Boundary terms in a cluster bound for the Kondo–Hubbard model on the cross-linked ladder at n = 1

Spin-½ electrons move on an infinite one-dimensional lattice with sites A and B in each cell. Each site i also has a localized spin ½, labelled i′. Each cell's bonds, with the far end's cell offset in brackets, are of three types:
  α (legs): A–A(1), B–B(1), with t = 1
  β (rungs): A–B, with t = 0.5
  γ (diagonals): A–B(1), B–A(1), with t = −0.5
Each site has five bonds.

  H = −Σ_bonds t T_ij + Σ_sites [U d_i + J_K S_i·S_i′],

with T_ij = Σ_σ (c†_iσ c_jσ + h.c.), n_i = n_i↑ + n_i↓, d_i = n_i↑ n_i↓ and S_i the spin at i. Here U = 10 and J_K = −2. There is n = 1 electron per site, and e is the ground-state energy per site.

Take the cluster A0 B0 A1, with sites numbered 1 to 3 in that order. Sites are named by position, so B1 is site B of cell 1. Which equalities between the means of equivalent operators raise its lower bound on e most, starting from equal weights?

Bounds are rounded outwards (lower ones down, upper ones up). Gaps and percentages come from the printed numbers.

Averaging a ground state over the lattice's symmetries keeps its energy and gives equivalent terms equal means. All sites are equivalent. So if a cluster operator h has the same total coefficient, for each type of term, as one cell of H − μ Σ n_i, then 2e − 2μ = ⟨h⟩, which is at least the lowest level λ of h over all sectors of particle number and Sᶻ. Each bound has its own best μ, and a cluster's means refer to a mixture of the lowest states of h with the right density. The cluster has the bonds α 13, β 12, γ 23. Equal weights give
  h = −2 T_13 − 0.5 T_12 + T_23 − (4/3)(S_1·S_1′ + S_2·S_2′ + S_3·S_3′) + (20/3)(d_1 + d_2 + d_3) − μ[(2/3)(n_1 + n_2 + n_3)],
and e ≥ −1.3575 at μ ≈ 0.62. The largest sector has 56 states. Some of the means that should agree are (uncertified)
  S_1·S_1′ 0.175, S_2·S_2′ 0.241, S_3·S_3′ 0.172;
  d_1 0.078, d_2 0.008, d_3 0.092;
  n_1 1.001, n_2 0.987, n_3 1.012.

Upper bounds come from trial states. Uncorrelated sites, filled at random so as to minimize just the on-site terms, have energy −0.5. A Fermi sea among frozen local spins (hardly any net spin) gives e ≤ −0.7203. Matrix-product states of bond dimension 16, 40 and 100 give e ≤ −0.7324, −0.7458 and −0.7480. A gap is the distance from a lower bound to −0.7480, relative to the energy −0.5 + 0.7480 = 0.2480 gained over the uncorrelated sites.

If operators F and G are equivalent in the lattice, a multiple of F − G may be added to h, and the best one forces ⟨F⟩ = ⟨G⟩. We write X_ij = Σ_σ (c†_iσ c_jσ + h.c.) n_i,−σ. For the five types of operator whose means disagree most, among simple ones on up to three orbitals, imposing just the most violated relation gives
  n_2 S_2′·S_3 − n_3 S_2·S_3′, with mean 0.146: e ≥ −1.3516;
  S_2′·S_3 − S_2·S_3′, with mean 0.145: e ≥ −1.3515;
  n_1 S_1′·S_2 − n_2 S_1·S_2′, with mean 0.096: e ≥ −1.3507;
  S_1′·S_2 − S_1·S_2′, with mean 0.095: e ≥ −1.3507;
  d_3 − d_2, with mean 0.084: e ≥ −1.2657.
Each step below makes such trials and keeps the best, reoptimizing all coefficients. An arrow is a translation, and ~ another symmetry.
step | F | G | their sites | ⟨F⟩, ⟨G⟩ before | both after | lower bound | its rise as a share of the starting gap
1 | d_3 | d_2 | A1 ~ B0 | 0.092, 0.008 | 0.046 | −1.2657 | 15%
2 | X_32 | X_23 | A1 B0 ~ B0 A1 | −0.201, −0.405 | −0.219 | −1.2149 | 8.3%
3 | X_13 | X_31 | A0 A1 ~ A1 A0 | 0.670, 0.408 | 0.499 | −1.1831 | 5.2%
4 | S_2′·S_3 | S_2·S_3′ | B0 A1 ~ B0 A1 | −0.152, −0.289 | −0.166 | −1.1785 | 0.8%
5 | n_2 | n_1 | B0 ~ A0 | 1.038, 0.977 | 1.004 | −1.1601 | 3.0%
6 | S_2·S_2′ | S_3·S_3′ | B0 ~ A1 | 0.222, 0.193 | 0.206 | −1.1462 | 2.3%
7 | X_12 | X_21 | A0 B0 ~ B0 A0 | 0.019, −0.043 | 0.015 | −1.1387 | 1.2%
8 | S_1′·S_3 | S_1·S_3′ | A0 A1 ~ A0 A1 | −0.315, −0.371 | −0.337 | −1.1324 | 1.0%
9 | S_1·S_1′ | S_2·S_2′ | A0 ~ B0 | 0.216, 0.209 | 0.211 | −1.1301 | 0.4%

At step 5 the largest mismatch, 0.080 between n_1 S_1′·S_2 and n_2 S_1·S_2′, would have gained 0.0023, against 0.0184 for the one kept. Steps 2, 3, 4, 7 and 8 bring in operators that h did not contain. Rounded to three decimals, the final certificate, at μ = 2.964, adds to h
  6.524(d_3 − d_2) + 0.375(X_32 − X_23) + 0.871(X_13 − X_31) + 0.114(S_2′·S_3 − S_2·S_3′) + 1.925(n_2 − n_1) + 2.365(S_2·S_2′ − S_3·S_3′) + 0.434(X_12 − X_21) + 0.485(S_1′·S_3 − S_1·S_3′) + 1.085(S_1·S_1′ − S_2·S_2′).
With 0, 1, 2, … electrons the lowest levels are about 0.00, −5.60, −8.188, −8.188, −8.188, −4.79, 8.14. The proved minimum gives e ≥ [−8.1881 + 2.964 × 2]/2 ≥ −1.1301.

Optimizing the weights of H's terms imposes 6 relations and gives −1.1421. Whole families (on any orbitals, primed or not), with S_ij = ½ c†_i σ c_j + h.c. (σ being the Pauli matrices), add to that:
family | more relations | lower bound | share of that gap closed
+ n_k S_i·S_j | 9 | −1.1295 | 3.2%
+ S_i·S_j | 3 | −1.1305 | 2.9%
+ d_k S_i·S_j | 9 | −1.1335 | 2.2%
+ X_ij | 3 | −1.1343 | 2.0%
+ S_k·S_ij | 3 | −1.1404 | 0.4%
+ n_i d_j | 3 | −1.1414 | 0.2%
+ the families on up to two orbitals together | 9 | −1.1258 | 4.1%
+ the families on up to three orbitals together | 30 | −1.1215 | 5.2%
The single families' largest mismatches at the optimized weights are n_2 S_2′·S_3 −0.102 against n_3 S_2·S_3′ −0.284; S_2′·S_3 −0.102 against S_2·S_3′ −0.283; d_2 S_2′·S_3 0.002 against d_3 S_2·S_3′ −0.014; X_12 0.030 against X_21 −0.073; S_2′·S_12 0.070 against S_1′·S_12 0.031; n_2 d_3 0.043 against n_3 d_2 0.040.
The last row took 0.4 s from a warm start, and the nine chosen relations reach 96% of its gain over their starting point.

The gap 0.3735 of the best bound splits among the terms of H by the difference of their uncertified means:
term | coefficient per site | mean in the bound | in the best trial state | part of the gap
S_i·S_i′ | −2 | 0.21351 | 0.23793 | −0.0488
d_i | 10 | 0.04829 | 0.02062 | −0.2767
T_ij on α bonds | −1 | 0.98548 | 0.40536 | 0.5801
T_ij on β bonds | −0.25 | 0.19593 | 0.02057 | 0.0438
T_ij on γ bonds | 0.5 | −0.28578 | −0.13581 | 0.0750
These approximate parts add up to 0.3734.

Result: −1.1215 ≤ e ≤ −0.7480, a gap of 151%. The lower bound comes from adding the families on up to three orbitals together, by a separate certificate that is not shown. The best mean-field energy found, −0.7203, is too high by 0.0277 to 0.4012.